Two electrons in BeH₄⁶⁺, with neighbouring nuclei 0.6 bohr apart

Nuclei of charges 1, 1, 4, 1 and 1 are fixed in that order on a line, 0.6 bohr apart. In atomic units and in the continuum, an electron has h = −∇²/2 − Σ Zₖ/rₖ. Bound the lowest level E of H = h₁ + h₂ + 1/r₁₂.

Final and intermediate bounds are rounded outwards (lower ones down, upper ones up). Gaps come from the printed bounds.

1. The united atom. Sharing the kinetic energy and the repulsion as 1/8, 1/8, 1/2, 1/8, 1/8 makes H an average of ions of charge 8. Their bare ground state has ⟨r₁₂⟩ = 35/128, so Bazley's projection gives E ≥ −64 + min(128/35, 24) = −2112/35 ≥ −60.35.

2. The two lowest levels e₁ and e₂ of h. With K = (κ² − ∇²)/2, each 1/rₖ is K/κ on e^(−κrₖ) and at most K/(2κ) on its K-orthogonal complement (Coulomb Sturmians). In K's inner product their normalized overlap is S = (1 + κd)e^(−κd) at distance d. So h's nth level is at least −κ²/2 if Σ Zₖ + λₙ ≤ 2κ, where λₙ is the nth largest eigenvalue of SₖₗZₗ.
At κ = 6.05, S is at most 0.1228 (d = 0.6), 0.0059 (d = 1.2), 0.0003 (d = 1.8) and 0.0001 (d = 2.4), and λ₁ is at most the largest row sum with the weights 0.014, 0.16, 1, 0.16, 0.014:
nuclei 1 and 5: 1 + (0.16·0.1228 + 4·0.0059 + 0.16·0.0003 + 0.014·0.0001)/0.014 ≤ 4.093
nuclei 2 and 4: 1 + (4.014·0.1228 + 0.16·0.0059 + 0.014·0.0003)/0.16 ≤ 4.087
nucleus 3: 4 + 0.32·0.1228 + 0.028·0.0059 ≤ 4.040
As 8 + 4.093 ≤ 2·6.05, e₁ ≥ −6.05²/2 ≥ −18.31.
At κ = 4.64, S, rounded up by less than 0.001, is 0.234, 0.026, 0.003 and 0.001, and by interlacing λ₂ is at most the largest absolute row sum after removing nucleus 3:
nuclei 1 and 5: 1 + 0.234 + 0.003 + 0.001 = 1.238
nuclei 2 and 4: 1 + 0.234 + 0.026 + 0.003 = 1.263
As 8 + 1.263 ≤ 2·4.64, e₂ ≥ −10.77. Without repulsion, E ≥ −2·18.31 = −36.62.

3. Projecting on the unknown orbital. With Δ = e₂ − e₁, the dipole sum rule limits each coordinate's variance in h's ground state to 1/(2Δ), so ⟨r₁₂⟩ ≤ √(3/Δ) for two electrons in it. Bazley's bound 2e₁ + min(√(Δ/3), Δ) rises with both levels, so their lower bounds may stand in.
E ≥ −2·18.31 + min(√(7.54/3), 7.54) ≥ −35.04.

4. A trial state. Put both electrons in e^(−s) at nucleus 3, with s = 3.8r. Its kinetic energy is (1/2)·3.8², its self-repulsion is (5/8)·3.8, and its potential is 3.8·v(s), with v = 1/s − (1/s + 1)e^(−2s).
Charge 4 at the centre: v = 1.
Charge 2 at distance 0.6: s = 2.28 and v ≥ 0.42354.
Charge 2 at distance 1.2: s = 4.56 and v ≥ 0.21916.
So E ≤ 3.8² − 7.6·(4 + 2·0.42354 + 2·0.21916) + (5/8)·3.8 ≤ −23.35.

Result: −35.04 ≤ E ≤ −23.35. Relative to the trial state's total binding, 23.35, the gaps are 158% (united atom), 56.8% (no repulsion) and 50.1% (sum rule). A Gaussian basis gives e₁ ≈ −12.96 and e₂ ≈ −6.83 (uncertified), with which step 3 would give −24.49.

Second case. Nuclei of charges 1, 1, 4, 1 and 1 are fixed in that order on a line, 0.8 bohr apart.

1. The united atom. As in the last case.

2. The two lowest levels e₁ and e₂ of h.
At κ = 6.02, S is at most 0.0472 (d = 0.8), 0.0007 (d = 1.6), 0.0001 (d = 2.4) and 0.0001 (d = 3.2), and λ₁ is at most the largest row sum with the weights 0.01, 0.063, 1, 0.063, 0.01:
nuclei 1 and 5: 1 + (0.063·0.0472 + 4·0.0007 + 0.063·0.0001 + 0.01·0.0001)/0.01 ≤ 1.579
nuclei 2 and 4: 1 + (4.01·0.0472 + 0.063·0.0007 + 0.01·0.0001)/0.063 ≤ 4.006
nucleus 3: 4 + 0.126·0.0472 + 0.02·0.0007 ≤ 4.006
As 8 + 4.006 ≤ 2·6.02, e₁ ≥ −6.02²/2 ≥ −18.13.
At κ = 4.57, S, rounded up by less than 0.001, is 0.121, 0.006, 0.001 and 0.001, and by interlacing λ₂ is at most the largest absolute row sum after removing nucleus 3:
nuclei 1 and 5: 1 + 0.121 + 0.001 + 0.001 = 1.123
nuclei 2 and 4: 1 + 0.121 + 0.006 + 0.001 = 1.128
As 8 + 1.128 ≤ 2·4.57, e₂ ≥ −10.45. Without repulsion, E ≥ −2·18.13 = −36.26.

3. Projecting on the unknown orbital.
E ≥ −2·18.13 + min(√(7.68/3), 7.68) = −34.66.

4. A trial state. Put both electrons in e^(−s) at nucleus 3, with s = 3.7r. Its kinetic energy is (1/2)·3.7², its self-repulsion is (5/8)·3.7, and its potential is 3.7·v(s), with v = 1/s − (1/s + 1)e^(−2s).
Charge 4 at the centre: v = 1.
Charge 2 at distance 0.8: s = 2.96 and v ≥ 0.33424.
Charge 2 at distance 1.6: s = 5.92 and v ≥ 0.16891.
So E ≤ 3.7² − 7.4·(4 + 2·0.33424 + 2·0.16891) + (5/8)·3.7 ≤ −21.04.

Result: −34.66 ≤ E ≤ −21.04. Relative to the trial state's total binding, 21.04, the gaps are 187% (united atom), 72.3% (no repulsion) and 64.7% (sum rule). A Gaussian basis gives e₁ ≈ −11.75 and e₂ ≈ −6.03 (uncertified), with which step 3 would give −22.12.